Replacing the long-range repulsion in a C₁₂H₁₂ hydrocarbon with one square by a short-range lower bound

The molecule is C₁₂H₁₂, with the SMILES C=CC(=C)C=C1C(=C)C=C1C=C. Its 12 carbons, numbered in that order, have one π orbital each, and the 12 bonds are 1–2–3–4, 5–6–7–8, 9–10–11–12, 3–5, 6–10 and 7–9. The Hamiltonian is H = −t Σ hᵢⱼ + U Σ nᵢ↑nᵢ↓ + Σ Vᵢⱼ(nᵢ − 1)(nⱼ − 1), where hᵢⱼ = Σσ (c†ᵢσ cⱼσ + h.c.) hops along a bond. Here t = 2.4 eV and U = 11.26 eV. The geometry is idealized as flat, with bonds of 1.4 Å, regular rings, radial bonds from the rings and 120° angles in the chains; 1–2–3–5, 2–3–5–6, 3–5–6–10 and 6–10–11–12 are trans. The last sum has each pair of atoms once. At r Å apart, Vᵢⱼ is Ohno's form U/√(1 + (Ur/14.4)²) rounded to 0.01 eV, which at the shortest distances gives 7.59 eV at 1.40 Å, 6.11 eV at 1.98 Å and 5.31 eV at 2.39 Å.

E₀ is the lowest energy of this finite Pariser–Parr–Pople model with 12 π electrons. How much of the repulsion can a short-range model keep, while staying below it as an operator?

Bounds are rounded outwards (lower ones down, upper ones up), and the uniform repulsion W is rounded down. Errors come from the printed numbers.

Up to one-body terms the repulsion is ½Σᵢⱼ Vᵢⱼnᵢnⱼ, with Vᵢᵢ = U. Some of its rows are:
atom 1: 11.26, 7.59, 5.25, 4.68, 3.67, 2.87, 2.60, 2.69, 2.13, 2.27, 2.00, 1.68
atom 2: 7.59, 11.26, 7.59, 5.25, 5.25, 3.67, 3.08, 2.99, 2.50, 2.79, 2.44, 1.98
atom 3: 5.25, 7.59, 11.26, 7.59, 7.59, 5.25, 4.30, 4.06, 3.24, 3.60, 2.93, 2.32
atom 4: 4.68, 5.25, 7.59, 11.26, 5.25, 4.68, 4.70, 5.31, 3.31, 3.30, 2.61, 2.15
atom 5: 3.67, 5.25, 7.59, 5.25, 11.26, 7.59, 4.99, 3.98, 3.98, 4.99, 3.98, 2.93
atom 6: 2.87, 3.67, 5.25, 4.68, 7.59, 11.26, 7.59, 4.99, 6.11, 7.59, 4.99, 3.60

Put xᵢ = nᵢ − 1, so that Σxᵢ = 0; all eigenvalues below are on such neutral vectors. If V − W is positive semidefinite on them, dropping ½x·(V − W)x can only lower the energy. This is Onsager's argument, and it leaves the repulsion W and a one-body potential. The simpler model's ground state, tried in the full H, also gives an upper bound. A uniform on-site W can be as large as V's least eigenvalue, 1.646 eV, whose charge pattern is (0.03, −0.08, 0.24, −0.12, −0.32, 0.53, −0.42, 0.15, 0.29, −0.44, 0.22, −0.09). With W = 1.64 eV, the dropped term's mean in H's numerical ground state is spread over V's eigenvectors as follows.

eigenvalue v | ⟨x²⟩ along it | ½(v − 1.64)⟨x²⟩
1.646 | 0.7060 | 0.002
2.096 | 0.6413 | 0.146
2.571 | 0.5860 | 0.273
3.129 | 0.5557 | 0.414
3.906 | 0.5052 | 0.572
4.523 | 0.4933 | 0.711
5.346 | 0.2190 | 0.406
7.787 | 0.1833 | 0.563
9.377 | 0.1737 | 0.672
13.502 | 0.0823 | 0.488
20.867 | 0.0462 | 0.444

A small semidefinite program then chooses, for each of three ranges, a W that is positive semidefinite on neutral vectors and makes that mean nearly least, and V − W ⪰ 0 is checked exactly after rounding. The longest-ranged W is not shown. The table has each entry where some W isn't 0.

atom or pair | V | W on-site | W up to one bond
1 | 11.26 | 4.13 | 7.19
2 | 11.26 | 2.19 | 5.16
3 | 11.26 | 0.12 | 3.96
4 | 11.26 | 3.00 | 4.72
5 | 11.26 | 3.16 | 4.05
6 | 11.26 | 0.94 | 2.90
7 | 11.26 | 0.16 | 3.67
8 | 11.26 | 4.45 | 3.99
9 | 11.26 | 3.26 | 4.66
10 | 11.26 | 0.98 | 3.58
11 | 11.26 | 1.39 | 4.75
12 | 11.26 | 4.30 | 5.83
1–2 | 7.59 | 0 | 2.92
2–3 | 7.59 | 0 | 1.24
3–4 | 7.59 | 0 | 1.30
3–5 | 7.59 | 0 | 1.26
5–6 | 7.59 | 0 | 0.97
6–7 | 7.59 | 0 | 0.68
6–10 | 7.59 | 0 | 0.66
7–8 | 7.59 | 0 | 1.08
7–9 | 7.59 | 0 | 1.07
9–10 | 7.59 | 0 | 1.02
10–11 | 7.59 | 0 | 1.37
11–12 | 7.59 | 0 | 1.84

Each interacting model's energy is certified by Barta's inequality in Lieb's cone of spin-reflection-positive states, in about 13 s. The best determinant found, which breaks spin symmetry with |n↑ − n↓| up to 0.52, gives −22.885 eV, which is 1.990 eV above the last row's upper bound. Errors are measured from that bound, as shares of this correlation energy.

W | largest eigenvalue of V − W | dropped term's mean in H's state | Σ⟨nᵢ↑nᵢ↓⟩ in the simpler model | E₀ ≥ | E₀ ≤ | lower bound's error
none (Hartree) | 20.87 | 8.129 | 3.00 | −35.117 | −22.348 | 515%
uniform on-site | 19.23 | 4.691 | 2.62 | −30.506 | −23.632 | 283%
on-site | 18.69 | 3.490 | 2.41 | −28.994 | −24.059 | 207%
up to one bond | 13.26 | 1.639 | 2.28 | −26.703 | −24.640 | 92%
up to two bonds | 10.08 | 0.795 | 2.19 | −25.738 | −24.793 | 43%
all of V | 0.00 | 0.000 | 2.10 | −24.876 | −24.875 | –

Cutting V off in the fluctuations x, while keeping the one-body potential, isn't safe. Taking U alone or U and the bonds' Vᵢⱼ as W leaves least eigenvalues of −9.61 and −11.34 eV in V − W, and gives energies of about −14.378 and −34.506 eV, the first of which is above E₀.